A Landau-level droplet of twelve bosons at L = 10 with V₀ and V₂ repulsion: bounds from pair numbers

Twelve bosons in the plane are restricted to one Landau level, with orbitals of angular momentum 0, 1, 2, … and total angular momentum L = 10, which leaves 42 states. A pair of relative angular momentum m (even) has the energy V_m = 1 at m = 0, 0.25 at m = 2 and 0 beyond. Bound the least interaction energy E.

After allowing for any numerical error, bounds are rounded outwards (lower ones down, upper ones up).

The energy is Σ V_m n_m, where n_m ≥ 0 is the mean number of pairs with that m, so conditions on the n_m bound it from below. The m of the 66 pairs sum to 12/2 times the part of L that isn't in the centre of mass, so Σ m n_m ≤ 12·10/2 = 60, a mean m ≤ 10/11. The optimum, on the convex hull of V_m, is n₀ = 36 and n₂ = 30, with V₀ = 1 and V₂ = 0.25, so E ≥ 36·1 + 30·0.25 → 43.50.

The guiding-centre structure factor at wave number √x is a mean square. Averaged over directions, that says S(x) = 6 exp(x/2) + Σ n_m L_m(x) ≥ 0, with Laguerre's L_m. That optimum satisfies this at all 19 points tried, so nothing is gained.

From above, the best single configuration, in the orbitals 0⁷ 2⁵ (exponents are occupations), has n₀, n₂, …, n₁₀ ≈ 42.25, 20.00, 3.75, 0, 0, 0 and, from all its unrounded n_m, E ≤ 47.25. Diagonalization gives 36.00, 30.00, 0, 0, 0, 0 and E ≤ 43.51. So the pair bound is already sharp, to within 10⁻⁶ before rounding.

For L = 7 to 12, the best of these methods, rerun at each L, put E in [50.25, 50.26], [48.00, 48.01], [45.75, 45.76], [43.50, 43.51], [41.25, 41.26], [39.00, 39.01]. So it falls strictly on reaching L = 8, 9, 10, 11 and 12, where the lowest state can't be a centre-of-mass excitation.